A donor in a prolate valley and a magnetic field

The masses along x, y and z are 1, 1 and 2. In effective atomic units H = ½(p_x + A_x)² + ½(p_y + A_y)² + 0.25p_z² − 1/r, with A = 1.5(−y, x, 0) for a field B = 3. Enclose E, the second level with L_z = m = −2 and odd parity under z → −z, in the 3D continuum.

Bounds are rounded outwards (lower ones down, upper ones up). Gaps and percentages come from the printed numbers.

Without the attraction the spectrum starts at E₀ = 1.5, the lowest Landau level.

Lowering every inverse mass to 0.5 and dropping the harmonic term leaves a Coulomb level with n = 5, so E ≥ −1/(2·0.5·5²) − 3 ≥ −3.0400.

To prove E ≥ ε, show that H − ε has at most one negative eigenvalue. For a share t of the kinetic energy, write H − ε = [t(p² + λ²)/2 − 1/r] + W. The bracket is diagonal in the Sturmians, which are Coulomb functions with the common exponent λ and ⟨1/r⟩ = 1. Its entries are tλn − 1, with n = radial nodes + ℓ + 1, so only the first few are negative. W is a sum of squares ‖Xψ‖². Projecting each Xψ on a few Sturmians can only lower it, and leaves a finite matrix (Bazley–Fox).

Take t = 0.5, λ = 0.26 and ε = −0.767, so that W = 0.25|p_x − ip_y − 1.5i(x − iy)|² + 0.5625(x² + y²) + 0.0001 in this sector, where |X|² means X†X. Drop the last term, which is positive. Let c₁ to c₈ be ψ's coefficients on (nℓ) = 4f, 5f, 6f, 6h, 7f, 7h, 8f, 8h. The bracket is nonnegative on all others, and on these it gives
  −0.48c₁² − 0.35c₂² − 0.22c₃² − 0.22c₄² − 0.09c₅² − 0.09c₆² + 0.04c₇² + 0.04c₈².
Projected on n ≤ 6, the term in |p_x − ip_y − 1.5i(x − iy)|² adds
  1885.8(c₁ − 1.0735c₂ + 0.51065c₃ − 0.45541c₄ − 0.094637c₅ + 0.13190c₆ + 5.0523e-4 c₇ − 5.4924e-4 c₈)²
  + 2584.2(c₂ − 1.4279c₃ + 0.23053c₄ + 0.78488c₅ − 0.50602c₆ − 0.15738c₇ + 0.17109c₈)².
The term in x² + y² adds
  1920.2(c₁ − (3√2/4)c₂ + (1/2)c₃ − (√5/5)c₄ − (√30/60)c₅ + (√15/30)c₆)²
  + 2640.3(c₂ − √2 c₃ + (4√10/55)c₄ + (√15/5)c₅ − (√30/11)c₆ − 0.15570c₇ + 0.16926c₈)²
  + 1371.6(c₃ − 1.3510c₅ + (2√330/75)c₇)²
  + 1571.1(c₄ − (41√3/90)c₆ + (√78/45)c₈)²
  + 422.45(c₅ − (2√11/11)c₇)²
  + 1081.7(c₆ − (√26/13)c₈)².
The sum has the diagonal 3806, 9558, 12893, 2623, 6135, 3441, 604, 378. Eliminating c₈ down to c₁ gives the pivots 378, 552, 160, 584, 2.04, 282, 134, −8.89. With only one negative pivot, E ≥ −0.767.

Now every square is projected on n ≤ N + 1 and ℓ ≤ max ℓ + 1. The upper bound is Rayleigh–Ritz's on n ≤ N, with its own λ, and both are checked in interval arithmetic.
N | max ℓ | functions | λ | t | lower | upper | gap/binding | seconds, given λ
5 | 4 | 2 | 3 | 0.042 | 1.12 | 4.6 | 25 | 0.04
6 | 5 | 4 | 2.9 | 0.038 | 1.16 | 2.5 | 9.7 | 0.03
8 | 7 | 9 | 2.9 | 0.031 | 1.23 | 1.91 | 4.9 | 0.04
10 | 9 | 16 | 2.9 | 0.026 | 1.273 | 1.68 | 2.9 | 0.03
13 | 12 | 30 | 2.9 | 0.022 | 1.308 | 1.55 | 1.8 | 0.04
17 | 16 | 56 | 2.9 | 0.0173 | 1.349 | 1.440 | 0.66 | 0.04
23 | 20 | 108 | 2.9 | 0.016 | 1.3567 | 1.397 | 0.29 | 0.05
31 | 24 | 198 | 4 | 0.011 | 1.3595 | 1.378 | 0.13 | 0.1
43 | 30 | 378 | 5 | 0.0081 | 1.3606 | 1.3658 | 0.038 | 0.2
58 | 38 | 684 | 6 | 0.0061 | 1.36093 | 1.36186 | 0.0067 | 1
The binding energy obeys 0.13814 ≤ E₀ − E ≤ 0.13907, and relative gaps use its lower end. The earlier lower bounds fall short of the best upper one by 3190% (heaviest mass) and 1540% (the worked projection).

At N = 31 and ε = 1.3595, W = 0.4945|p_x − ip_y − 1.5i(x − iy)|² + 0.012375(x² + y²) + 0.2445p_z² + 0.003. Without the term in |p_x − ip_y − 1.5i(x − iy)|², the bound is 1.16; without x² + y², the bound is 1.335; without p_z², the bound is 0.92.

Keeping only the lowest angular momenta, at N = 31 and the same λ, with t searched afresh:
max ℓ | its weight in ψ at N = 58 (uncertified) | lower | upper
3 | 0.1195 | 1.09 | 3.7
5 | 0.0798 | 1.18 | 2.23
7 | 0.1552 | 1.23 | 1.83
9 | 0.1820 | 1.274 | 1.65
11 | 0.1585 | 1.299 | 1.55

The best Ritz function's moments (uncertified) are ⟨1/r⟩ ≈ 0.233, ⟨x² + y²⟩ ≈ 1.99, ⟨z²⟩ ≈ 29.0, ⟨p_x² + p_y²⟩ ≈ 4.52 and ⟨p_z²⟩ ≈ 0.376.

Other levels, bounded the same way:
sector | level | lower | upper | level − E ≥ | ≤
m = 0, even in z | 1 | 0.13077 | 0.13084 | −1.23109 | −1.23009
m = 0, odd in z | 1 | 1.01731 | 1.01732 | −0.34455 | −0.34361
m = −1, even in z | 1 | 0.71148 | 0.71153 | −0.65038 | −0.64940
m = −2, odd in z | 1 | 1.17059 | 1.17060 | −0.19127 | −0.19033

Varying B:
B | E₀ | binding at least | at most
0.9 | 0.45 | 0.10920 | 0.10926
2.1 | 1.05 | 0.1285 | 0.1303
3 | 1.5 | 0.13814 | 0.13907